Lowest level of a quantum-well structure with 450 meV barriers

In this cross-section the outer rectangles reach to infinity. The inner columns are 4, 6 and 4 nm wide, and the inner rows, from the top, 5 and 4 nm high.

  1    2   [3]   4    5
  6   [7]  [8]  [9] [10]
 11   12  [13] [14]  15
 16   17   18  [19]  20

Brackets mark the well material, with V = 0 and effective mass m = 0.025. Elsewhere V = 450 meV and m = 0.067. Bound the lowest level E of −∇·c∇ + V in the plane, where c = (38.1/m) meV·nm², and its binding energy below the continuum of the quantum wells. Where is the coarse lower bound's slack?

Bounds, including those on the binding energy, are rounded outwards (lower ones down, upper ones up). Gaps and binding energies come from the printed bounds.

In meV and nm, c = 1524 in the well and 568.7 outside. Motion along any one column or row costs at least that line's one-dimensional lowest level ε.

line | well widths | ε ≥
column 1, 6, 11, 16 | no well | 450
column 2, 7, 12, 17 | 5 nm | 136.2
column 3, 8, 13, 18 | unbounded | 0
column 4, 9, 14, 19 | unbounded | 0
column 5, 10, 15, 20 | 5 nm | 136.2
row 1, 2, 3, 4, 5 | 6 nm | 112.2
row 6, 7, 8, 9, 10 | unbounded | 0
row 11, 12, 13, 14, 15 | 10 nm | 60.6
row 16, 17, 18, 19, 20 | 4 nm | 169.2

The outermost lines put the continuum's edge between 112.271 and 112.272. With ε as the potential along the other axis, and the smaller c throughout, the adiabatic bound is E ≥ 27.8 by columns and 48.4 by rows. Hard walls around a 10×9 nm rectangle give E ≤ 1524×181π²/8100 ≤ 336.2, too high to show binding.

Hersch's method gives each shared border its own number p, and adds p∫ψ² over that border to the energy on one side and −p∫ψ² on the other, which changes nothing in total. Each rectangle then separates into intervals with these Robin coefficients at their ends (c∂ψ/∂n + pψ = 0), and E is at least the lowest rectangle's level. The table gives each interval's two coefficients and its ground state, with rounded constants and coordinates measured within the rectangle, and adds up the exact levels, each rounded down.

rectangle | x ends: ground state | y ends: ground state | level ≥
1 | (open, −210): exp(0.369x) | (−400, open): exp(−0.703y) | 450 − 77.6 − 281.4 = 91.0
2 | (210, −400): cosh(0.705x + 0.58) | (−210, open): exp(−0.369y) | 450 − 282.7 − 77.6 = 89.7
3 | (400, 360): cos(0.257x − 0.80) | (−150, open): exp(−0.0984y) | 100.4 − 14.8 = 85.6
4 | (−360, 30): cosh(0.640(4−x) + 0.083) | (−270, open): exp(−0.475y) | 450 − 232.6 − 128.2 = 89.2
5 | (−30, open): exp(−0.0528x) | (−450, open): exp(−0.791y) | 450 − 1.6 − 356.2 = 92.2
6 | (open, −510): exp(0.897x) | (400, 400): sin(0.415y + 0.53) | 450 − 457.4 + 97.9 = 90.5
7 | (510, −220): sinh(0.0242x + 0.073) | (290, 210): cos(0.239y − 0.67) | −0.9 + 87.0 = 86.1
8 | (220, 70): cos(0.165x − 0.72) | (90, 150): cos(0.171y − 0.33) | 41.5 + 44.5 = 86.0
9 | (−70, 230): cos(0.130x + 0.34) | (80, 270): cos(0.198y − 0.26) | 25.7 + 59.6 = 85.3
10 | (−230, open): exp(−0.151x) | (300, 450): cos(0.283y − 0.61) | −34.8 + 121.9 = 87.1
11 | (open, −210): exp(0.369x) | (260, −400): cosh(0.704y + 0.77) | 450 − 77.6 − 282.3 = 90.1
12 | (210, −350): cosh(0.618x + 0.69) | (380, −290): sinh(0.508y + 1.0) | 450 − 217.0 − 146.6 = 86.4
13 | (350, 20): cos(0.169x − 0.94) | (400, −90): sin(0.166y + 0.56) | 43.5 + 42.1 = 85.6
14 | (−20, 330): cos(0.193x + 0.068) | (280, −80): cos(0.140y − 0.92) | 57.0 + 29.9 = 86.9
15 | (−330, open): exp(−0.580x) | (40, −300): cosh(0.539y + 0.13) | 450 − 191.6 − 165.0 = 93.4
16 | (open, −370): exp(0.651x) | (open, −260): exp(0.457y) | 450 − 240.8 − 118.9 = 90.3
17 | (370, −250): sinh(0.434x + 0.81) | (open, −380): exp(0.668y) | 450 − 107.3 − 254.0 = 88.7
18 | (250, −210): sinh(0.369x + 1.2) | (open, −400): exp(0.703y) | 450 − 77.3 − 281.4 = 91.3
19 | (210, 450): cos(0.301x − 0.43) | (open, −280): exp(0.184y) | 138.2 − 51.5 = 86.7
20 | (−450, open): exp(−0.791x) | (open, −40): exp(0.0703y) | 450 − 356.2 − 2.9 = 90.9

Hence E ≥ 85.3, set by rectangle 9. Subdividing tightens this. Each row below uses the optimal p on its grid for the lower bound, and Rayleigh–Ritz with piecewise biquadratic functions for the upper one. Those end in exponential tails.

parts per inner side | per open side | numbers p | lower | upper | gap/binding | time
1 | 1 | 31 | 86.3 | 107.3 | 102% | 10 ms
2 | 2 | 142 | 90.54 | 92.53 | 9.7% | 30 ms
4 | 4 | 604 | 91.35 | 91.79 | 2.1% | 80 ms
8 | 8 | 2488 | 91.62 | 91.75 | 0.63% | 0.6 s
16 | 17 | 10676 | 91.708 | 91.739 | 0.15% | 3.4 s

It binds by 20.532 to 20.564 meV (the table divides by the first), where the adiabatic bound allows 63.9 and the certificate 27.0.

With undivided rectangles, the best p makes all 20 levels equal, and their Lagrange multipliers act as probabilities. On the best trial state the 20 inequalities have a total slack of 91.739 − 86.3 ≈ 5.4. The shares, uncertified, are:

rectangle | multiplier | trial probability | slack
8 | 24.4% | 26.2% | 3.1%
3 | 19.7% | 18.8% | 4.9%
9 | 13.0% | 13.2% | 3.1%
13 | 12.5% | 12.8% | 2.6%
14 | 8.1% | 8.0% | 1.1%
10 | 6.5% | 5.8% | 2.3%
7 | 5.7% | 5.2% | 4.3%
19 | 3.2% | 2.4% | 2.9%
4 | 1.7% | 2.1% | 27.4%
2 | 1.3% | 1.5% | 13.3%
15 | 1.0% | 1.1% | 12.5%
18 | 1.0% | 1.1% | 11.6%
12 | 0.8% | 0.9% | 8.4%
5 | 0.5% | 0.4% | 0.8%
20 | 0.3% | 0.2% | 0.5%
the other five together | 0.3% | 0.3% | 1.2%